Masses 1, 2, 5 and 10 with charges 3, 1, 3 and 1 in a 2D trap, at coupling 0.2

In the 2D continuum (ħ = 1), with no exchange symmetry imposed,
H = p₁²/2 + p₂²/4 + p₃²/10 + p₄²/20 + 3r₁²/2 + r₂²/2 + 3r₃²/2 + r₄²/2 + 0.6/r₁₂ + 1.8/r₁₃ + 0.6/r₁₄ + 0.6/r₂₃ + 0.2/r₂₄ + 0.6/r₃₄.
Bound the lowest energy E.

Final and intermediate bounds are rounded outwards (lower ones down, upper ones up), with their coefficients rounded in the safe direction. Gaps come from the printed bounds.

1. No repulsion. Dropping the positive repulsion leaves independent oscillators, so E ≥ (√3 + √2/2 + √15/5 + √10/10) ≥ 3.529.

2. Tangents. By convexity in r², g/r ≥ 3g/(2d) − gr²/(2d³):
d = 1.4: 0.6/r₁₂ ≥ 0.6428 − 0.219r₁₂²/2
d = 1.3: 1.8/r₁₃ ≥ 2.0769 − 0.820r₁₃²/2
d = 1.3: 0.6/r₁₄ ≥ 0.6923 − 0.274r₁₄²/2
d = 1.3: 0.6/r₂₃ ≥ 0.6923 − 0.274r₂₃²/2
d = 1.4: 0.2/r₂₄ ≥ 0.2142 − 0.073r₂₄²/2
d = 1.2: 0.6/r₃₄ ≥ 0.75 − 0.348r₃₄²/2
The potential is then at least 5.0685 + Σ Kᵢⱼrᵢ·rⱼ/2, with K = [1.687, 0.219, 0.82, 0.274; 0.219, 0.434, 0.274, 0.073; 0.82, 0.274, 1.558, 0.348; 0.274, 0.073, 0.348, 0.305].

3. A sum of squares. For symmetric B and the mass matrix M, Σ ‖(∇ⱼ + (Br)ⱼ)ψ‖²/(2mⱼ) ≥ 0 says that the kinetic energy plus r·BM⁻¹Br/2 is at least Σ Bᵢᵢ/mᵢ. B = [1.27, 0.11, 0.45, 0.16; 0.11, 0.89, 0.23, 0.06; 0.45, 0.23, 2.55, 0.4; 0.16, 0.06, 0.4, 1.52] leaves
K − BM⁻¹B = [0.02499, 0.00869, −0.00005, 0.00718; 0.00869, 0.01491, 0.00245, 0.00118; −0.00005, 0.00245, 0.01255, 0.0043; 0.00718, 0.00118, 0.0043, 0.01456],
which is diagonally dominant, hence nonnegative. Dropping it, E ≥ 5.0685 + (1.27 + 0.89/2 + 2.55/5 + 1.52/10) ≥ 7.445.

4. A Gaussian trial state. In exp(−r·Cr/20), ⟨pᵢ²⟩ = Cᵢᵢ/10, and each Cartesian component has the covariance 5C⁻¹. A component of rᵢⱼ has the variance σ² = 5(C⁻¹ᵢᵢ + C⁻¹ⱼⱼ − 2C⁻¹ᵢⱼ), and ⟨1/rᵢⱼ⟩ = √(π/2)/σ. Take C = [12, 1, 6, 2; 1, 8, 3, 1; 6, 3, 21, 4; 2, 1, 4, 11], whose leading minors are 12, 95, 1635, 16585, with C⁻¹ = [1624, −23, −435, −135; −23, 2196, −290, −90; −435, −290, 1005, −260; −135, −90, −260, 1635]/16585.
Kinetic energy: 0.05(12 + 8/2 + 21/5 + 11/10) = 1.065
Trap: 5(3·1624 + 2196 + 3·1005 + 1635)/16585 ≤ 3.5328
Repulsion: √(1658.5π)·(0.6/√3866 + 1.8/√3499 + 0.6/√3529 + 0.6/√3781 + 0.2/√4011 + 0.6/√3160) ≤ 5.3249
So E ≤ 1.065 + 3.5328 + 5.3249 ≤ 9.923.

Result: 7.445 ≤ E ≤ 9.923. The gap is 38.8% of the trial energy's rise above step 1, 6.394.

Second case. With no exchange symmetry imposed,
H = p₁²/2 + p₂²/4 + p₃²/10 + p₄²/20 + 3r₁²/2 + r₂²/2 + 3r₃²/2 + r₄²/2 + 1.5/r₁₂ + 4.5/r₁₃ + 1.5/r₁₄ + 1.5/r₂₃ + 0.5/r₂₄ + 1.5/r₃₄.

1. No repulsion. Dropping the positive repulsion leaves independent oscillators, so E ≥ (√3 + √2/2 + √15/5 + √10/10) ≥ 3.52.

2. Tangents. By convexity in r², g/r ≥ 3g/(2d) − gr²/(2d³):
d = 1.7222: 1.5/r₁₂ ≥ 1.306 − 0.294r₁₂²/2
d = 1.633: 4.5/r₁₃ ≥ 4.133 − 1.034r₁₃²/2
d = 1.62: 1.5/r₁₄ ≥ 1.388 − 0.353r₁₄²/2
d = 1.65: 1.5/r₂₃ ≥ 1.363 − 0.334r₂₃²/2
d = 7: 0.5/r₂₄ ≥ 0.107 − 0.002r₂₄²/2
d = 1.6: 1.5/r₃₄ ≥ 1.406 − 0.367r₃₄²/2
The potential is then at least 9.703 + Σ Kᵢⱼrᵢ·rⱼ/2, with K = [1.319, 0.294, 1.034, 0.353; 0.294, 0.37, 0.334, 0.002; 1.034, 0.334, 1.265, 0.367; 0.353, 0.002, 0.367, 0.278].

3. A sum of squares. B = [1.09, 0.17, 0.68, 0.25; 0.17, 0.78, 0.29, −0.13; 0.68, 0.29, 1.91, 0.42; 0.25, −0.13, 0.42, 1.25] leaves
K − BM⁻¹B = [0.01772, 0.00621, −0.00211, 0.00318; 0.00621, 0.01839, −0.00002, 0.00209; −0.00211, −0.00002, 0.01329, 0.00291; 0.00318, 0.00209, 0.00291, 0.01552],
which is diagonally dominant, hence nonnegative. Dropping it, E ≥ 9.703 + (1.09 + 0.78/2 + 1.91/5 + 1.25/10) = 11.69.

4. A Gaussian trial state. Take C = [10, 2, 8, 3; 2, 6, 3, −2; 8, 3, 16, 3; 3, −2, 3, 13], whose leading minors are 10, 56, 518, 5555, with C⁻¹ = [977, −161, −430, −151; −161, 1158, −185, 258; −430, −185, 610, −70; −151, 258, −70, 518]/5555.
Kinetic energy: 0.05(10 + 6/2 + 16/5 + 13/10) = 0.875
Trap: 5(3·977 + 1158 + 3·610 + 518)/5555 ≤ 5.794
Repulsion: √(555.5π)·(1.5/√2457 + 4.5/√2447 + 1.5/√1797 + 1.5/√2138 + 0.5/√1160 + 1.5/√1268) ≤ 10.271
So E ≤ 0.875 + 5.794 + 10.271 = 16.94.

Result: 11.69 ≤ E ≤ 16.94. The gap is 39.1% of the trial energy's rise above step 1, 13.42.

Third case. With no exchange symmetry imposed,
H = p₁²/2 + p₂²/4 + p₃²/10 + p₄²/20 + 3r₁²/2 + r₂²/2 + 3r₃²/2 + r₄²/2 + 3/r₁₂ + 9/r₁₃ + 3/r₁₄ + 3/r₂₃ + 1/r₂₄ + 3/r₃₄.

1. No repulsion. As in the last case.

2. Tangents. By convexity in r², g/r ≥ 3g/(2d) − gr²/(2d³):
d = 2.1: 3/r₁₂ ≥ 2.142 − 0.324r₁₂²/2
d = 2.02: 9/r₁₃ ≥ 6.683 − 1.092r₁₃²/2
d = 2.04: 3/r₁₄ ≥ 2.205 − 0.354r₁₄²/2
d = 2.1: 3/r₂₃ ≥ 2.142 − 0.324r₂₃²/2
d = 4: 1/r₂₄ ≥ 0.375 − 0.016r₂₄²/2
d = 2.02: 3/r₃₄ ≥ 2.227 − 0.364r₃₄²/2
The potential is then at least 15.774 + Σ Kᵢⱼrᵢ·rⱼ/2, with K = [1.23, 0.324, 1.092, 0.354; 0.324, 0.336, 0.324, 0.016; 1.092, 0.324, 1.22, 0.364; 0.354, 0.016, 0.364, 0.266].

3. A sum of squares. B = [1.03, 0.21, 0.77, 0.27; 0.21, 0.73, 0.24, −0.12; 0.77, 0.24, 1.69, 0.38; 0.27, −0.12, 0.38, 1.21] leaves
K − BM⁻¹B = [0.02118, −0.00267, 0.00318, −0.00269; −0.00267, 0.01249, −0.00186, −0.00062; 0.00318, −0.00186, 0.01264, −0.00392; −0.00269, −0.00062, −0.00392, 0.01061],
which is diagonally dominant, hence nonnegative. Dropping it, E ≥ 15.774 + (1.03 + 0.73/2 + 1.69/5 + 1.21/10) ≥ 17.62.

4. A Gaussian trial state. Take C = [10, 3, 9, 3; 3, 7, 2, −2; 9, 2, 14, 3; 3, −2, 3, 13], whose leading minors are 10, 61, 355, 3806, with C⁻¹ = [1079, −333, −612, −159; −333, 713, 76, 169; −612, 76, 654, 2; −159, 169, 2, 355]/3806.
Kinetic energy: 0.05(10 + 7/2 + 14/5 + 13/10) = 0.88
Trap: 5(3·1079 + 713 + 3·654 + 355)/3806 ≤ 8.234
Repulsion: √(380.6π)·(3/√2458 + 9/√2957 + 3/√1752 + 3/√1215 + 1/√730 + 3/√1005) ≤ 17.822
So E ≤ 0.88 + 8.234 + 17.822 ≤ 26.94.

Result: 17.62 ≤ E ≤ 26.94. The gap is 39.8% of the trial energy's rise above step 1, 23.42.